Blume–Emery–Griffiths model on the triangular lattice, with J₁, J₂, J₃, K₁ and D

The infinite triangular lattice consists of the integer points (x, y), with metric R² = x² + xy + y². Each site has a spin S = 0 or ±1, and H = Σ J SᵢSⱼ + Σ K Sᵢ²Sⱼ² + Σ D Sᵢ², counting each pair once, with couplings labelled by symmetry class.

class | R² | example | pairs per site
1 | 1 | (0,0) to (1,0) | 3
2 | 3 | (0,0) to (1,1) | 3
3 | 4 | (0,0) to (2,0) | 3

Bound the ground-state energy per site, E₀, for (J₁, J₂, J₃, K₁, D) = (−3, 1, 1, −1, 5), (4, 1, 2, −1, 4), (−3, 1, 1, 1, 1) and (−10, −3, 10, 9, −2).

With spatial averages Q = ⟨S²⟩, C = ⟨SᵢSⱼ⟩ and X = ⟨Sᵢ²Sⱼ²⟩, the energy per site is E = 3J₁C₁ + 3J₂C₂ + 3J₃C₃ + 3K₁X₁ + DQ. An inequality that holds in every state of a small cluster can be averaged over all the cluster's symmetry images. That makes it a linear constraint on these moments in any configuration, periodic or not. Below, a, b, c, … are the values on a cluster's sites, in order, and brackets give the classes of their pairs. Each step adds a constraint that the last optimum violates, and minimizes E again. The steps were picked from a wider search, with the final certificate known.

For (−3, 1, 1, −1, 5), E = 5Q − 9C₁ + 3C₂ + 3C₃ − 3X₁. Term by term, E ≥ −18 at the moments (Q, C₁, C₂, C₃, X₁) = (0, 1, −1, −1, 1).
On the pair a (0,0), b (1,0) [in class 1], the integer N = a−b has ⟨N⟩ = 0 and ⟨N²⟩ = 2Q − 2C₁, so N(N−1) ≥ 0 gives L₁ = Q − C₁ ≥ 0. It was −1 at the last optimum; now linear programming gives E ≥ −13 at (1, 1, −1, −1, 1).
On the triangle a (0,0), b (1,0), c (1,1) [ab, bc in class 1; ac in 2], (2b−a−c)(2b−a−c−1) ≥ 0 gives L₂ = 3Q − 4C₁ + C₂ ≥ 0. It was −2; now E ≥ −17/2 at (1, 1/2, −1, −1, 1).
On (0,0), (1,0), (2,0) [ab, bc in 1; ac in 3], a² + 2b² + c² − 2ab + 2ac − 2bc − a²b² − b²c² ≥ 0 in all 3³ states, so L₃ = 2Q − 2C₁ + C₃ − X₁ ≥ 0. It was −1; now E ≥ −11/2 at (1, 1/2, −1, −1, 0).
On the sites of L₁, −a² − b² + a²b² ≥ −1 in all 3² states, so L₄ = 1 − 2Q + X₁ ≥ 0. It was −1, but (1, 1/2, −1, 0, 1) still reaches −11/2.
On the sites of L₂, a² + 2b² + c² − 2ab + 2ac − 2bc − a²b² − b²c² ≥ 0 in all 3³ states, so L₅ = 2Q − 2C₁ + C₂ − X₁ ≥ 0. It was −1; now E ≥ −4 at (1, 0, −1, −1, 1).
On (2,0), (0,1), (1,2) [all pairs in class 2], ab + ac + bc ≥ −1 in all 3³ states, so L₆ = 1 + 3C₂ ≥ 0. It was −2; now E ≥ −3 at (1, 1/3, −1/3, −1/3, 1).
The certificate is E + 3 = 3L₃ + (3/2)L₄ + (3/2)L₅ + (1/2)L₆ + (1 − Q), in which no term is negative. From above, a search of periodic cells suggests S = −1 where y ≡ 0, 1 mod 4; otherwise S = +1 (4-site cell). Per cell SᵢSⱼ sums to 4 over 12, −4 over 12 and −4 over 12 pairs, which matches the optimum, so E₀ = −3.
Relative to the ordering energy (a uniformly random configuration’s energy minus this one’s), 2 + 3 = 5, the gap went 300%, 200%, 110%, 50%, 50%, 20%, 0, and dropping one constraint reopens it to 80% (L₃), 20% (L₄), 20% (L₅) or 20% (L₆). For general couplings the multipliers are 3J₃ on L₃, (6K₁ − 3J₁)/2 on L₄, (−3J₁ − 6J₃)/2 on L₅, (J₁ + 2J₂ + 2J₃)/2 on L₆ and −6K₁ − D on (1 − Q). Varying D alone, the proof holds for D ≤ 6.

For (4, 1, 2, −1, 4), E = 4Q + 12C₁ + 3C₂ + 6C₃ − 3X₁. With L₁ to L₆, E ≥ −22 at (0, −1, −1/3, −1, 1).
On the sites of L₁, a² + b² − 2a²b² ≥ 0 in all 3² states, so L₇ = Q − X₁ ≥ 0. It was −1; now E ≥ −19 at (0, −1, −1/3, −1, 0).
On the sites of L₁, ab + a²b² ≥ 0 in all 3² states, so L₈ = C₁ + X₁ ≥ 0. It was −1; now E ≥ −18 at (1, −1, −1/3, −1, 1).
On (0,0), (1,0), (0,1) [all pairs in class 1], 2a² + 2b² + 2c² + 3ab + 3ac + 3bc − a²b² − a²c² − b²c² ≥ 0 in all 3³ states, so L₉ = 2Q + 3C₁ − X₁ ≥ 0. It was −2; now E ≥ −10 at (1, −1/3, −1/3, −1, 1).
On (0,0), (2,0), (0,2) [all pairs in class 3], ab + ac + bc ≥ −1 in all 3³ states, so L₁₀ = 1 + 3C₃ ≥ 0. It was −2; now E ≥ −6 at (1, −1/3, −1/3, −1/3, 1).
On a (0,0), b (1,0), c (2,0), d (0,1), e (0,2), add these lines, whose means follow the arrows:
  b² + c² + d² + e² → 4Q
  ab + ad + bc + bd + de → 5C₁
  be + cd → 2C₂
  ac + ae + ce → 3C₃
  −(b²c² + d²e²) → −2X₁
Over 3⁵ states the least sum is 0, so L₁₁ = 4Q + 5C₁ + 2C₂ + 3C₃ − 2X₁ ≥ 0. It was −4/3; now E ≥ −4 at (1, −1/3, 1/3, −1/3, 1).
The certificate is E + 4 = (3/2)L₄ + (3/2)L₉ + (1/2)L₁₀ + (3/2)L₁₁ + 2(1 − Q). Take S = −1 where x − y ≡ 0, 1 mod 4; otherwise S = +1 (4-site cell). Per cell SᵢSⱼ sums to −4 over 12, 4 over 12 and −4 over 12 pairs, which matches the optimum, so E₀ = −4.
Relative to the ordering energy, 4/3 + 4 = 16/3, the gap went 338%, 281%, 263%, 113%, 38%, 0, and dropping one constraint reopens it to 14% (L₄), 38% (L₉), 13% (L₁₀) or 38% (L₁₁). As X₁ = 1 + L₄ − 2(1 − Q), and X₁ ≤ 1 always, any configuration within ε of E₀ has 1 − ε ≤ X₁ ≤ 1.

For (−3, 1, 1, 1, 1), E = Q − 9C₁ + 3C₂ + 3C₃ + 3X₁. With L₁ to L₁₁, E ≥ −33/8 at (1/2, 7/24, −1/3, −1/3, 0).
On the centred triangle a (1,−1), b (−1,0), c (0,0), d (0,1) [ac, bc, cd in 1; ab, ad, bd in 2], 2ab − 3ac + 2ad − 3bc + 2bd − 3cd + a²c² + b²c² + c²d² ≥ −2 in all 3⁴ states, so L₁₂ = 2 − 9C₁ + 6C₂ + 3X₁ ≥ 0. It was −21/8; now E ≥ −3 at (1/2, 1/3, 1/6, −1/3, 0).
On a (0,0), b (1,0), c (2,0), d (0,2) [ab, bc in 1; bd in 2; ac, ad, cd in 3], a² + b² + c² − 2ab + 2ac + ad − 2bc − bd + cd ≥ 0 in all 3⁴ states, so L₁₃ = 3Q − 4C₁ − C₂ + 4C₃ ≥ 0. It was −4/3; now E ≥ −41/20 at (1/2, 7/15, 11/30, 11/60, 0).
On the sites of L₁, −ab + a²b² ≥ 0 in all 3² states, so L₁₄ = −C₁ + X₁ ≥ 0. It was −7/15; now E ≥ −13/7 at (4/7, 1/7, −4/21, −1/3, 1/7).
On the rhombus a (0,0), b (1,0), c (0,1), d (1,1), add:
  −2(a² + d²) − 4(b² + c²) → −12Q
  bc − 2(ab + ac + bd + cd) → −7C₁
  2ad → 2C₂
  3b²c² + 2(a²b² + a²c² + b²d² + c²d²) → 11X₁
Over 3⁴ states the least sum is −6, so L₁₅ = 6 − 12Q − 7C₁ + 2C₂ + 11X₁ ≥ 0. It was −2/3; now E ≥ −113/63 at (31/63, 2/21, −5/21, −1/3, 2/21).
On a (0,0), b (1,0), c (2,0), d (0,1), e (1,1), f (0,2), add:
  4(a² + c² + f²) → 12Q
  bd + be + de − 5(ab + ad + bc + ce + df + ef) → −27C₁
  −4(ae + bf + cd) → −12C₂
  10(ac + af + cf) → 30C₃
  a²b² + a²d² + b²c² + b²d² + b²e² + c²e² + d²e² + d²f² + e²f² → 9X₁
Over 3⁶ states the least sum is −2, so L₁₆ = 2 + 12Q − 27C₁ − 12C₂ + 30C₃ + 9X₁ ≥ 0. It was −20/21; now E ≥ −7/4 at (3/4, 1/3, −1/12, −1/4, 1/2).
The certificate is E + 7/4 = (1/12)L₄ + (47/72)L₁₂ + (1/3)L₁₃ + (1/24)L₁₅ + (1/18)L₁₆. Take S = 0 where x − y ≡ 0, 4 mod 8; S = −1 for 1, 2, 3; otherwise S = +1 (8-site cell). Per cell SᵢSⱼ sums to 8 over 24, −2 over 24 and −6 over 24 pairs, which matches the optimum, so E₀ = −7/4.
Relative to the ordering energy, 2 + 7/4 = 15/4, the gap went 63%, 33%, 8.0%, 2.9%, 1.2%, 0, and dropping one constraint reopens it to 0.072% (L₄), 23% (L₁₂), 0.32% (L₁₃), 0.15% (L₁₅) or 1.2% (L₁₆). The simpler choice of S = −1 where y ≡ 0 mod 4; S = +1 for 2; otherwise S = 0 (4-site cell) has moments (1/2, 1/6, −1/6, −1/6, 1/6), so the certificate's nonzero terms are L₄ = 1/6, L₁₃ = 1/3, L₁₅ = 1/3 and L₁₆ = 2, and it lies (1/12)·(1/6) + (1/3)·(1/3) + (1/24)·(1/3) + (1/18)·2 = 1/4 above the lower bound.

For (−10, −3, 10, 9, −2), E = −2Q − 30C₁ − 9C₂ + 30C₃ + 27X₁. With L₁ to L₁₆, E ≥ −137/15 at (7/15, 0, −1/5, −1/3, 0).
On the sites of L₁₁, add:
  2(a² + c² + e²) → 6Q
  bd − 2(ab + ad + bc + de) → −7C₁
  −2(be + cd) → −4C₂
  4(ac + ae + ce) → 12C₃
  b²d² → X₁
Over 3⁵ states the least sum is 0, so L₁₇ = 6Q − 7C₁ − 4C₂ + 12C₃ + X₁ ≥ 0. It was −2/5; now E ≥ −17/2 at (1/2, 0, 0, −1/4, 0).
On the sites of L₉, −a² − b² − c² + a²b² + a²c² + b²c² ≥ −1 in all 3³ states, so L₁₈ = 1 − 3Q + 3X₁ ≥ 0. It was −1/2; now E ≥ −41/6 at (13/24, 5/24, −1/8, −5/24, 5/24).
On the sites of L₁₆, add:
  −4(b² + d² + e²) → −12Q
  −(ab + ad + bc + bd + be + ce + de + df + ef) → −9C₁
  2(ac + af + cf) → 6C₃
  3(b²d² + b²e² + d²e²) + a²b² + a²d² + b²c² + c²e² + d²f² + e²f² → 15X₁
Over 3⁶ states the least sum is −6, so L₁₉ = 2 − 4Q − 3C₁ + 2C₃ + 5X₁ ≥ 0. It was −1/6; now E ≥ −13/2 at (1/2, 1/6, 0, −1/6, 1/6).
The certificate is E + 13/2 = (29/4)L₁₄ + (1/6)L₁₆ + (7/4)L₁₇ + (13/6)L₁₈ + 2L₁₉. Take S = −1 where x − y ≡ 0, 1 mod 8; S = +1 for 4, 5; otherwise S = 0 (8-site cell). Per cell SᵢSⱼ sums to 4 over 24, 0 over 24 and −4 over 24 pairs, which matches the optimum, so E₀ = −13/2.
Relative to the ordering energy, 32/3 + 13/2 = 103/6, the gap went 15%, 12%, 1.9%, 0, and dropping one constraint reopens it to 5.6% (L₁₄), 1.9% (L₁₆), 5.8% (L₁₇), 4.2% (L₁₈) or 1.9% (L₁₉). The simpler choice of S = −1 where y ≡ 0 mod 4; S = +1 for 2; otherwise S = 0 (4-site cell) has moments (1/2, 1/6, −1/6, −1/6, 1/6), so the certificate's nonzero terms are L₁₆ = 2 and L₁₇ = 2/3, and it lies (1/6)·2 + (7/4)·(2/3) = 3/2 above the lower bound.

The searches whose results were kept took 0.4 s.